The dipole moment μ_z of thiirane from energy bounds alone

Thiirane, C₂H₄S, has the SMILES C1CS1, whose order numbers its heavy atoms. The conformer taken has these (x, y, z) in Å and their images under x → −x and y → −y: C1 (0, −0.75, 0.06), S3 (0, 0, −1.56), H on C1 (−0.91, −1.25, 0.36). Ĥ is the Coulomb Hamiltonian of 10 electrons (22 more are frozen) in 9 orbitals: 7a₁² 1a₂² 4b₂² 8a₁² 3b₁² of Hartree–Fock (RHF) in cc-pVDZ, and the span of their 4 most occupied MP2 natural virtuals. Its rounded integrals define a finite-basis problem, not the continuum one. Energies are in mEh, with totals counted from E(RHF) = −475.570 Eh. The Fock levels are 7a₁ −606, 1a₂ −542 (52% on H), 4b₂ −438 (55% on S3), 8a₁ −434 (38% on S3), 3b₁ −345 (92% on S3), 5b₂ 257 (41% on S3), 9a₁ 419, 6b₂ 580 and 4b₁ 661. Percentages are uncertified weights of orbitals on atoms (all H together) and, below, of vectors in excitations i → a of the RHF determinant (only the largest are listed).

ψ is the lowest of 1374 ¹A₁ states (in C₂v), and A is the dipole moment μ_z, Σqz over all charges q, about the centre of nuclear charge (in D). Operators are projected on these states. Enclose ⟨A⟩ in ψ from the concavity of the lowest energy of Ĥ + λA, using a sharp floor under the second level and these trial states, found anew at each λ in fixed orbitals: configuration interaction with at most a given number of unpaired electrons, the seniority. Bounds are rounded outwards. Widths are taken from the printed bounds; other table entries, intermediate steps and diagnostics use unrounded values.

As exceptions, the worked example's bounds on ⟨A⟩, its δ, each λ* and ratios quoted in the text come from the printed numbers. The Ritz bound U is rounded up, and Temple's L down.

Shell by shell, RHF gives 6.755 (frozen electrons) − 2×1.521 (7a₁) − 2×4.447 (1a₂) + 2×0.436 (4b₂) − 2×0.139 (8a₁) + 2×3.306 (3b₁) ≈ 2.03. A's spectrum lies between A₋ = −24.3 and A₊ = 35.2. With ψ as a trial state, the lowest ¹A₁ level of Ĥ + λ(A − 2) obeys E₀(λ) ≤ E₀(0) + λ(⟨A⟩ − 2). So ⟨A⟩ is enclosed by a Ritz bound U ≥ E₀(0) and Temple's L = E − σ²/(β − E) ≤ E₀(±λ), where E and σ are a trial state's mean energy and spread. β is the second level (at λ = 0, 79% 4b₂ → 5b₂) rounded down, and is proved by an untimed Cholesky factorization after lifting the lowest state. λ is in mEh per D.

Seniority 2 (371 functions) has U = −35.4. At λ = 50, L = −181.49 − 143.62²/(276 + 181.49) ≈ −226.6, so ⟨A⟩ ≥ 2 + (−226.6 + 35.4)/50 ≈ −1.9. At λ = −50, L = −191.15 − 141.25²/(215 + 191.15) ≈ −240.3, so ⟨A⟩ ≤ 2 + (−35.4 + 240.3)/50 ≈ 6.1.
λ | E | σ | β | L | ⟨A⟩
−100 | −539.9 | 321 | −222 | −863.5 | ≤ 10.3
−50 | −191.2 | 141 | 215 | −240.3 | ≤ 6.1
−20 | −62.8 | 184 | 342 | −146.5 | ≤ 7.6
−10 | −42.4 | 196 | 363 | −137.7 | ≤ 12.3
0 | −35.4 | 200 | 375 | −133.1 | –
10 | −42.0 | 194 | 376 | −132.4 | ≥ −7.7
20 | −61.4 | 181 | 366 | −137.8 | ≥ −3.2
50 | −181.5 | 144 | 276 | −226.6 | ≥ −1.9
100 | −502.2 | 331 | −102 | −776.7 | ≥ −5.5

Summed over excited states, the uncertified curvature −E₀″(0) is χ = 2×1.66²/440 (79% 4b₂ → 5b₂) + 2×2.69²/582 (64% 8a₁ → 9a₁) + 2×4.66²/817 (40% 3b₁ → 4b₁) + 2×2.16²/834 (40% 8a₁² → 5b₂²) + … ≈ 0.108. If the uncertainty δ = U − L(0) = 97.7 and χ stayed constant, ±λ would give a width of 2δ/λ + χλ, which is least, 9.2, at λ* = √(195.4/0.108) ≈ 43. Of the actual 8.0, rounding aside, about 68% comes from curvature, 17% from the errors of L and the rest from the error of U.

For each trial space, trying round λ in a range set by λ*, the excitation gap and A's spread, and with the width in units of 0.0325, the distance from RHF's 2.0261 to the uncertified true 2.0586:
trial | dimension | ms each | δ | λ* | best λ tried | lower | upper | width
RHF | 1 | <0.1 | 250 | 68 | ±20 | −14 | 19 | 1000
seniority 0 | 126 | 0.8 | 130 | 49 | ±20 | −8 | 12 | 620
seniority 2 | 371 | 6 | 98 | 43 | ±50 | −1.9 | 6.1 | 250
seniority 4 | 1031 | 100 | 1.3 | 4.9 | ±5 | 1.4 | 2.7 | 40
seniority 6 | 1346 | 230 | 0.038 | 0.84 | ±1 | 1.96 | 2.16 | 6.2

From seniority 2 to seniority 6, δ shrinks 2600-fold and the width 40-fold. Every interval contains the RHF value, 2.026, so the direction of the correlation shift is not decided. ⟨A⟩ is positive, as seniority 4 is the first to prove. Of the uncertified shift, 0.0325, changes of occupation (chiefly 7a₁ −0.015, 4b₂ −0.028, 8a₁ −0.036, 5b₂ +0.042 and 9a₁ +0.025) supply 0.0528. The other −0.0203 is off-diagonal, A_pq times the density matrix, with its largest terms from 4b₂–5b₂ (2×3.39×0.0183 ≈ 0.12), 3b₁–4b₁ (2×2.44×(−0.0103) ≈ −0.050) and 8a₁–9a₁ (2×3.17×(−0.00728) ≈ −0.046).